Positive kernels for the spin-1 chain with Heisenberg couplings (1/2)^(r − 1)

Each site n ∈ ℤ has a spin Sₙ of length 1 (ħ = 1), and

H = Σₙ Σᵣ J(r) Sₙ·Sₙ₊ᵣ,

with J(r) = (1/2)^(r − 1) for every r ≥ 1. Bound the ground-state energy per site, e, with no cut-off on the range.

Bounds are rounded outwards (lower ones down, upper ones up), and each term of a lower bound, such as the self-energy, is rounded down. Gaps and percentages come from the printed numbers.

For a block of ℓ adjacent spins with total spin T, let Q(ℓ) = T² ≥ 0. Summed over positions, it holds each pair at distance r < ℓ with weight 2(ℓ − r), and each Sₙ² with weight ℓ. Since J = 1, 1/2, 1/4, 1/8, 1/16, 1/32, … is convex, the numbers a(ℓ) = [J(ℓ − 1) − 2J(ℓ) + J(ℓ + 1)]/2 are positive: a(4) = 1/32, a(5) = 1/64, a(6) = 1/128, a(7) = 1/256, …. Per site, the sum of a(ℓ)Q(ℓ) over ℓ ≥ 4 is ½G(0) Sₙ² + Σᵣ G(r) Sₙ·Sₙ₊ᵣ, where G equals J for r ≥ 3 and continues inwards along a straight line, G(2) = 3/8, G(1) = 1/2 and G(0) = 5/8. G is called a positive kernel because this operator is nonnegative.

Taking that operator out of H leaves J − G = 1/2 at r = 1 and 1/8 at r = 2, and the self-energy −(5/16) Sₙ² = −5/8. Apart from that constant, this is the sum of the translates of

K = (1/4) (S₁·S₂ + S₂·S₃) + (1/8) S₁·S₃,

and so at least K's lowest level per site. The sectors of K begin at −0.625 for total spin 0 (1 multiplet), −0.625 for 1 (3), −0.125 for 2 (2) and 0.625 for 3 (1). So e ≥ −0.625 − 0.625 = −1.25.

A matrix-product state of bond dimension 24, with blocks of over 49 spins bounded piecewise by Cauchy–Schwarz, gives e ≤ −1.1481. It has ⟨Q(4)⟩ = 1.45, ⟨Q(5)⟩ = 1.56, ⟨Q(6)⟩ = 1.50, ⟨Q(7)⟩ = 1.53 and ⟨Q(12)⟩ = 1.52. Its Σ a(ℓ)⟨Q(ℓ)⟩ over 4 ≤ ℓ ≤ 49 is 0.093, which is 91% of the gap from −1.1481 down to −1.25.

Using only blocks with ℓ ≥ 6 gives G(0), …, G(4) ≈ 0.2188, 0.1875, 0.15625, 0.1250, 0.0938, so J − G ≈ 0.8125, 0.3438, 0.1250, 0.0312. Sharing each remaining term unevenly among its copies on five spins gives

K = 0.14 S₁·S₂ + 0.28 S₂·S₃ + 0.2525 S₃·S₄ + 0.14 S₄·S₅ + 0.08 S₁·S₃ + 0.1838 S₂·S₄ + 0.08 S₃·S₅ + 0.06 S₁·S₄ + 0.065 S₂·S₅ + 0.0312 S₁·S₅.

The lowest sectors of K begin at −0.95933 for total spin 0, −0.95898 for 1, −0.723 for 2 and −0.369 for 3. So e ≥ −0.9594 − 0.2188 (self-energy) − 0.0003 (rounding of the couplings) = −1.1785.

Below, couplings that fit in a cluster are bounded by minimizing over density matrices with equal left and right marginals. The longer ones are each set to their least value, −2 J(r), or absorbed in a kernel that equals J at those distances. It is the straight line, or an optimized one that may hold any squares of weighted sums of 25 adjacent spins. A gap is the distance to −1.1481 as a fraction of |e| ≈ 1.1481.

spins | ΣJ beyond the cluster | bond by bond | gap | straight line | gap | optimized | gap | its time
3 | 0.50 | −2.50001 | 118% | −1.25001 | 8.9% | −1.20001 | 4.5% | 0.07 s
4 | 0.25 | −1.87501 | 63% | −1.25001 | 8.9% | −1.20001 | 4.5% | 0.09 s
5 | 0.13 | −1.490 | 30% | −1.178 | 2.6% | −1.163 | 1.3% | 0.1 s
6 | 0.063 | −1.332 | 16% | −1.176 | 2.4% | −1.163 | 1.3% | 0.3 s
7 | 0.031 | −1.235 | 7.6% | −1.15601 | 0.69% | −1.1521 | 0.35% | 4 s

Altogether −1.1521 ≤ e ≤ −1.1481. The lower bound comes from the table's optimized entry for seven spins, by a separate certificate that is not printed. On seven spins the optimized kernel leaves a gap of 0.0040, 22 times smaller than the 0.0869 from bounding far bonds one by one. The kernels there, and the uncertified means of Sₙ·Sₙ₊ᵣ, are:

r | J | straight-line G | optimized G | mean with the optimized G | in the trial state
0 | – | 0.070 | 0.079 | – | –
1 | 1.0 | 0.063 | 0.075 | −1.389 | −1.374
2 | 0.50 | 0.055 | 0.067 | 0.621 | 0.565
3 | 0.25 | 0.047 | 0.057 | −0.394 | −0.284
4 | 0.13 | 0.039 | 0.047 | 0.324 | 0.148
5 | 0.063 | 0.031 | 0.036 | −0.394 | −0.083
6 | 0.031 | 0.023 | 0.025 | 0.621 | 0.046